Weighted clusters for the transverse-field Ising ferromagnet on the diamond-decorated honeycomb lattice, J = (−1, −1), h = 3.5

Spins 1/2 with Pauli matrices X, Y, Z sit on the infinite honeycomb lattice with every bond replaced by a bonded pair of sites, each joined to both its ends. Its 2D cell has eight sites (A1, A2, B1 to B6), and B3(−1,0) is B3 shifted by (−1,0) cells. Each cell's 15 bonds form two symmetry classes:
class 1, J₁ = −1: A1–B1, A1–B2, A1–B3(−1,0), A1–B4(−1,0), A1–B5, A1–B6, A2–B1, A2–B2, A2–B3, A2–B4, A2–B5(0,1), A2–B6(0,1) (making a connected net)
class 2, J₂ = −1: B1–B2, B3–B4, B5–B6 (making dimers)
H = Σ J ZᵢZⱼ − h Σ Xᵢ counts each bond once, with h = 3.5. Bound the ground-state energy per site, e.

Bounds are rounded outwards (lower ones down, upper ones up). Gaps and percentages come from the printed numbers.

Let z₁, z₂ be the means of ⟨ZZ⟩ over each class and x(A), x(B) those of ⟨X⟩ over each letter's sites. Then e = −1.5 z₁ − 0.375 z₂ − 0.875 x(A) − 2.625 x(B). A site's X term anticommutes with its half of its bonds, of norm 3 at an A site and 1.5 at a B site. Their squares add, so e ≥ −(1/4)√(3.5² + 3²) − (3/4)√(3.5² + 1.5²) ≥ −4.0084.

Any state bounds e from above. These repeat a unit along the given cell vectors, perhaps with commuting or disjoint gates on top, so that interval arithmetic can evaluate them on the infinite lattice.
optimized unit | repeated by | e ≤
eight unentangled spins | (1,0) (0,1) | −3.5268
eight spins with 15 commuting gates exp(−iθSᶻSᶻ), one a bond, in local axes | (1,0) (0,1) | −3.6519
one 16-site cluster | (1,0) (1,−2) | −3.6291
one 14-site and one 10-site cluster joined by four 4-site gates | (1,1) (1,−2) | −3.6596

For Anderson's cluster bound, spread one cell's total couplings, −12 for z₁, −3 for z₂, −7 for x(A) and −21 for x(B), over the matching terms in a cluster, to make an operator W. Averaged over its symmetry copies, ⟨W⟩ = 8e in the ground state, so e ≥ λ/8 for its lowest eigenvalue λ. The weights can be tuned, and other terms added with weights that cancel over equivalent places, since neither changes that average. These are six of 33 clusters tried with tuned weights, each the best trade-off of bound and simplicity in its size range, except V, picked as a weaker contrast:
I, a class-2 bond with its two neighbours: B1, B2, A1, A2
II, A1 with its six neighbours: A1, B1, B2, B5, B6, B3(−1,0), B4(−1,0)
III, a triangle with four of its five neighbours and two further sites: A2, B1, B2, B3, B4, B5(0,1), B6(0,1), A1(1,0), A1(0,1)
IV, A1 with its six neighbours and three further sites: A1, B1, B2, B5, B6, B3(−1,0), B4(−1,0), A2, A2(−1,0), A2(0,−1)
V, B1 with two of its three neighbours and eight further sites: B1, A1, A2, B3, B5, B3(−1,0), B5(0,1), B4, B6, B4(−1,0), B6(0,1)
VI, a class-2 bond with its two neighbours and eight further sites: B1, B2, A1, A2, B3, B4, B5, B6, B3(−1,0), B4(−1,0), B5(0,1), B6(0,1)

The table has certified lower bounds on e, with the number of free weights in brackets. The gap is from a row's best bound to the best trial state's energy, relative to that energy's magnitude, 3.6596.
cluster | sites | bonds by class | equal weights | tuned weights | added pair terms | added three-site terms | gap | seconds
I | 4 | 4+1 | −3.7485 | none free | none free | none free | 2.4% | <0.1
II | 7 | 6+3 | −3.7159 | none free | none free | none free | 1.5% | 0.1
III | 9 | 10+3 | −3.7328 | −3.6792 (5) | −3.6744 (20) | −3.6742 (99) | 0.40% | 2
IV | 10 | 12+3 | −3.7200 | −3.6745 (2) | −3.6742 (4) | −3.6742 (11) | 0.40% | 0.6
V | 11 | 10+4 | −3.7248 | −3.7181 (4) | −3.7115 (26) | −3.7112 (158) | 1.4% | 32
VI | 12 | 12+5 | −3.7039 | −3.6801 (3) | −3.6740 (13) | not run | 0.39% | 2
On VI, tuned weights close 54% of the gap from −3.7039 and added pair terms 14%. The 10 sites of IV beat the 11 of V by 0.037.

Number the sites of IV from 1 to 10. Each row's terms share its weight evenly.
for | terms | equal weight | mean in a ground state of that W | tuned weight
z₁ | 1–2, 1–3, 1–4, 1–5, 1–6, 1–7 | −6 | 0.286 | −9.1
z₁ | 2–8, 3–8, 4–10, 5–10, 6–9, 7–9 | −6 | 0.270 | −2.9
z₂ | 2–3, 4–5, 6–7 | −3 | 0.252 | −3
x(A) | 1 | −1.75 | 0.811 | −6.6
x(A) | 8, 9, 10 | −5.25 | 0.934 | −0.4
x(B) | 2, 3, 4, 5, 6, 7 | −21 | 0.921 | −21
Equal weights let x(A) be 0.811 on site 1 but 0.934 on the equivalent site 8. Tuning gives these two terms the weights −6.6 and −0.13, and both means become 0.893 in a mixture of the tuned W's lowest states. With these rounded weights, interval Cholesky factorization proves W ≥ −29.3956, so e ≥ −3.6745.

The best lower bound is the table's entry for VI with added pair terms, whose certificate isn't printed. So −3.6740 ≤ e ≤ −3.6596, which is 0.1328 to 0.1472 below the unentangled state's −3.5268. Quantum Monte Carlo on 800 sites at temperature 1/10 gives an uncertified −3.6671 ± 0.0011.
uncertified mean | optimum of cluster VI | best trial state | difference × coefficient in e
z₁ | 0.2267 | 0.1825 | 0.0663
z₂ | 0.2261 | 0.2105 | 0.0059
x(A) | 0.8878 | 0.9182 | −0.0266
x(B) | 0.9418 | 0.9537 | −0.0312
The last column adds up to 0.0144, which is cluster VI's gap.

Retuning cluster IV, without added terms, at other values of h gives these bounds, beside its uncertified means:
h | e ≥ | z₁ | z₂ | x(A) | x(B)
0.5 | −1.9115 | 0.98 | 0.97 | 0.08 | 0.17
1.5 | −2.2022 | 0.84 | 0.78 | 0.29 | 0.49
2.5 | −2.8050 | 0.47 | 0.43 | 0.68 | 0.80
4.5 | −4.6246 | 0.15 | 0.16 | 0.95 | 0.97
5.5 | −5.5977 | 0.11 | 0.12 | 0.97 | 0.98
7.5 | −7.5686 | 0.08 | 0.08 | 0.98 | 0.99
Used as a trial state at another h, the original ground state has energy e + (−0.25 x(A) − 0.75 x(B))(h − 3.5), which can't be below that row's bound. Since e ≤ −3.6596, h = 4.5 gives 0.25 x(A) + 0.75 x(B) ≤ (−4.6246 + 3.6596)/(−1) ≤ 0.965 and h = 2.5 gives 0.25 x(A) + 0.75 x(B) ≥ (−2.8050 + 3.6596)/1 ≥ 0.854.